The second Pᵉ level of three bosons on a centre of charge 5, from its neighbours in Z

Three identical spinless bosons of unit mass and charge −1 move around a fixed charge Z = 5. In the continuum and in atomic units, H = Σᵢ(pᵢ²/2 − 5/rᵢ) + Σᵢ<ⱼ 1/rᵢⱼ. The sector Pᵉ has L = 1 and even parity, with multiplets at E₁ ≤ E₂ ≤ …. Separate calculations give lower bounds on Y = E₁ + E₂ for two other values of the attracting charge Z, and for each two orthonormal trial states whose sums have kinetic energy at most T, ⟨Σ1/rᵢ⟩ at least A and repulsion at most B:
Z | Y ≥ | T | A | B
4 | −18.64055 | 18.64009 | 9.86950 | 2.19784
6 | −43.72449 | 43.72380 | 15.21459 | 3.84000
For Z = 5 it's also known that −15.06842 ≤ E₁ ≤ −15.05047.
What do these prove about E₂ at Z = 5, with no new integrals?

Bounds are rounded outwards (lower ones down, upper ones up), with square roots rounded up and Y/Z² down. Gaps come from the printed bounds.

E₂ isn't a minimum over states, but by Ky Fan's principle Y is a minimum over orthonormal pairs (in one component of each multiplet), so each row gives an upper bound T − 5A + B. Shrinking all lengths by s makes that s²T − s(5A − B), whose least value is −(5A − B)²/(4T).
From Z = 4: 5A − B = 47.14966, so Y ≤ −28.50957 as it stands, and Y ≤ −29.81598 at s ≈ 1.2647.
From Z = 6: 5A − B = 72.23295, so Y ≤ −28.50915 as it stands, and Y ≤ −29.83271 at s ≈ 0.8260.

Without repulsion the sector begins with 1s2p3p at −17.01389; 1s2p4p at −16.40625, so Y ≥ −(385/288)Z² ≥ −33.42014. Gaps below are measured from −29.83271, relative to the 3.58743 between these two.

1. In lengths 1/Z, H/Z² has a unit attracting charge and a positive repulsion of strength 1/Z. So Y/Z² can only rise as Z falls, and Y ≥ (5/6)² × (−43.72449) ≥ −30.36423, a gap of 15%.
2. A minimum of linear functions of Z is concave, and lies above its chords. As 5 = (1/2)·4 + (1/2)·6, Y ≥ (1/2)(−18.64055) + (1/2)(−43.72449) ≥ −31.18252, a gap of 38%. Even −(385/288)Z² alone would lose (385/288) × 1 × 1 = 1.34 to this chord, against the 1.35 lost here.
3. Likewise Y/Z² is concave in 1/Z. As 1/5 = (2/5)/4 + (3/5)/6, Y ≥ 25[(2/5)(−1.16503438) + (3/5)(−1.21456917)] ≥ −29.86889, a gap of 1.0%.
4. By the dilation above, √(−Y) is a maximum of the linear functions (ZA − B)/(2√T), so it's convex in Z. Then √(−Y) ≤ (1/2) × 4.3174704 + (1/2) × 6.6124497, and Y ≥ −29.86579, a gap of 0.92%.
5. Its slope never exceeds the limit √(385/288), so Z = 4 alone gives √(−Y) ≤ 4.3174704 + 1 × 1.1562031, and Y ≥ −29.96111, a gap of 3.6%.

Thus −29.86579 ≤ Y ≤ −29.83271, by step 4. Subtracting the opposite bounds on E₁ gives −14.81532 ≤ E₂ ≤ −14.76429, and E₂ − E₁ ≥ 0.23515. Uncertified, an interpolation of separate variational energies at Z = 4, 6, 10 and 18 gives Y ≈ −29.84566, and step 4 with those energies as inputs gives −29.86522. So of the gap of 0.03308, about 0.01295 is in the borrowed trial states, 0.01956 in the chord and 0.00057 in the given lower bounds.